Moment hierarchy for the spin-1 Heisenberg model on a modulated square lattice, J = (−0.2, 1)

Spins 1 sit on an infinite square lattice with a periodic pattern of couplings. Its 2D cell has three sites (A1, A2, B), and A2(−1,0) is A2 shifted by (−1,0) cells. Each cell's six bonds form two symmetry classes:
class 1, J₁ = −0.2: A1–A2, A1–A2(−1,0) (making chains)
class 2, J₂ = 1: A1–B(0,1), A1–B(−1,1), A2–B, A2–B(1,0) (making one-dimensional strands)
H = Σ J Sᵢ·Sⱼ counts each bond once, with ħ = 1. Bound the ground-state energy per site, e.

Bounds and proved ranges are rounded outwards (lower ends down, upper ends up). Gaps and percentages come from the printed numbers.

Let c₁, c₂ be the means of ⟨S·S⟩ over each class. Then e = −(2/15)c₁ + (4/3)c₂. Squares give a first bound. Their four-spin terms cancel by S×S = iS, and an unbonded pair is given its extreme S·S.
Let S be B's spin, and L₂ the sum over A1(0,−1), A1(1,−1), A2, A2(−1,0). For U = −5S − L₂ + iS×L₂ and V = 5 + S·L₂,
  0 ≤ U†·U + V² = 75 + 27S·L₂ + 3L₂².
On average S·L₂ = 4c₂ and L₂² ≤ 20, so 108c₂ ≥ −135.
Multiplying by 1/81 gives e ≥ −1.66667 + R, with the remainder R = −0.13334 c₁ (rounded away from zero). Since c₁ ≤ 1, R ≥ −0.13334. So e ≥ −1.8001.

Any state bounds e from above. These repeat a unit along the given cell vectors, perhaps with commuting or disjoint gates on top, so that interval arithmetic can evaluate them on the infinite lattice.
optimized unit | repeated by | e ≤
three unentangled spins | (1,0) (0,1) | −1.4666
three spins with 6 commuting gates exp(−iθSᶻSᶻ), one a bond, in local axes | (1,0) (0,1) | −1.6916
one 9-site cluster | (2,−1) (1,1) | −1.6866
one 9-site cluster joined by two 3-site gates | (2,−1) (1,1) | −1.7341

The matrix ⟨P†Q⟩ over any list of operators is positive semidefinite in every state. A ground state averaged over symmetries keeps its energy, so entries can be equated under translations and 4 point operations, and many vanish or coincide by spin symmetries and time reversal. Optimizing over the remaining entries, or moments, is a semidefinite program, whose dual certificate is verified in interval arithmetic. Lists are centred on A1 and B, with 1 included, and reach is the sum of an operator's sites' distances from the centre, in bonds. For example, with A1, A2, B(0,1) as sites 0 to 2, the matrix's real part, summed over components, includes
P \ Q | S₀ | S₁ | S₂ | iS₀×S₁ | iS₀×S₂
S₀ | 2 | c₁ | c₂ | −c₁ | −c₂
S₁ | c₁ | 2 | ⟨S₁·S₂⟩ | c₁ | 0
S₂ | c₂ | ⟨S₁·S₂⟩ | 2 | 0 | c₂
iS₀×S₁ | −c₁ | c₁ | 0 | 4 − c₁ − ⟨(S₀·S₁)²⟩ | 2⟨S₁·S₂⟩ − Re⟨(S₀·S₁)(S₀·S₂)⟩
iS₀×S₂ | −c₂ | 0 | c₂ | 2⟨S₁·S₂⟩ − Re⟨(S₀·S₁)(S₀·S₂)⟩ | 4 − c₂ − ⟨(S₀·S₂)²⟩

rung | operators added (how many at each centre) | moments | e ≥ | relative gap to −1.7341 | uncertified c₁, c₂ | seconds
1 | Sᵢ to reach 1 (5+5) | 8 | −2.9334 | 69% | 2.00, −2.00 | <0.1
2 | Sᵢ to reach 4 (41+41) | 80 | −2.9334 | 69% | 2.00, −2.00 | <0.1
3 | Sᵢ·Sⱼ on bonds to reach 5 (36+36) | 191 | −2.9334 | 69% | 2.00, −2.00 | <0.1
4 | Sᵢ×Sⱼ on bonds to reach 5 (36+36) | 393 | −1.8139 | 4.6% | 0.81, −1.28 | 0.2
5 | rank-2 SᵢSⱼ on bonds to reach 5 (36+36) | 393 | −1.8128 | 4.5% | 0.81, −1.28 | 0.2
6 | products of spins two steps apart to reach 2 (42+42) | 916 | −1.7570 | 1.3% | 0.86, −1.23 | 0.7
7 | three-spin products to reach 2 (24+24) | 1222 | −1.7514 | 1.0% | 0.85, −1.23 | 1
8 | Sᵢ to reach 5 (61+61); Sᵢ·Sⱼ on bonds to reach 9 (100+100); Sᵢ×Sⱼ on bonds to reach 7 (64+64); rank-2 SᵢSⱼ on bonds to reach 7 (64+64); products of spins two steps apart to reach 4 (138+138); three-spin products to reach 4 (88+88) | 4363 | −1.7447 | 0.61% | 0.84, −1.22 | 35
Rank 2 is the symmetric traceless part of the tensor product, and pairs two steps apart get all three products. Three-spin products live on connected triples, as Sᵢ(Sⱼ·Sₖ) and Sᵢ·(Sⱼ×Sₖ). The levels of a four-arm star require 4c₂ ≥ −5, but rungs 1, 2, 3, 4 and 5 have −8.00, −8.00, −8.00, −5.12 and −5.12. Rung 6 has −4.92.

Starting from rung 7's −1.7514, each group of operators is either dropped or extended by one shell, and the extensions' gains were used to choose rung 8:
operators | e ≥ if dropped | next reach (how many) | moments | e ≥ if extended
Sᵢ | −1.7973 | 5 (61+61) | 1532 | −1.7511
Sᵢ·Sⱼ on bonds | −1.7587 | 7 (64+64) | 1423 | −1.7512
Sᵢ×Sⱼ on bonds | −1.8517 | 7 (64+64) | 1624 | −1.7503
rank-2 SᵢSⱼ on bonds | −1.7514 | 7 (64+64) | 1825 | −1.7514
products of spins two steps apart | −1.7585 | 4 (138+138) | 2085 | −1.7497
three-spin products | −1.7570 | 3 (72+72) | 1844 | −1.7473
Dropping Sᵢ×Sⱼ on bonds costs most, 0.1003 or 580% of that rung's gap. Of the extensions that were run, that of three-spin products gains most, 0.0041 or 24% of that rung's gap.

Rung 8 raises the −1.8001 worked out above to −1.7447, with a separate certificate that isn't printed. So −1.7447 ≤ e ≤ −1.7341, which is 0.2675 to 0.2781 below the unentangled state's −1.4666. Quantum Monte Carlo on 924 sites at temperature 1/20 gives an uncertified −1.7386 ± 0.0003, 58% of the way from the lower bound to the upper. Minimizing and maximizing a mean under rung 7 and e ≤ −1.7341 bounds it too.
symmetry-averaged mean | rung 8, uncertified | best trial state | proved range
c₁ | 0.839 | 0.822 | 0.685 to 0.935
c₂ | −1.225 | −1.218 | −1.233 to −1.207
S·S on A1–B (2 steps) | −0.764 | not run | −0.957 to −0.519
S·S on A1–A1(1,0) (2 steps) | 0.937 | not run | 0.865 to 0.981
S·S on A1–A1(0,1) (3 steps) | 0.832 | not run | 0.588 to 0.947
S·S on A1–A2(1,0) (3 steps) | 0.841 | not run | ≥ 0.585
S·S on A1–A2(0,−1) (4 steps) | 0.889 | not run | not run

At other values of the spin S, rung 7 and a state with commuting gates, its repeating unit and angles chosen afresh for each row, give these bounds, beside the rung's uncertified means, all divided by S²:
S | e/S² ≥ | e/S² ≤ | relative gap | c₁ | c₂ | S·S on A1–B
1/2 | −2.0577 | −1.9505 | 5.5% | 0.76 | −1.47 | −0.62
3/2 | −1.6522 | −1.6129 | 2.4% | 0.89 | −1.15 | −0.84
2 | −1.6041 | −1.5750 | 1.8% | 0.92 | −1.11 | −0.88
5/2 | −1.5757 | −1.5526 | 1.5% | 0.93 | −1.09 | −0.90
3 | −1.5570 | −1.5379 | 1.2% | 0.94 | −1.07 | −0.92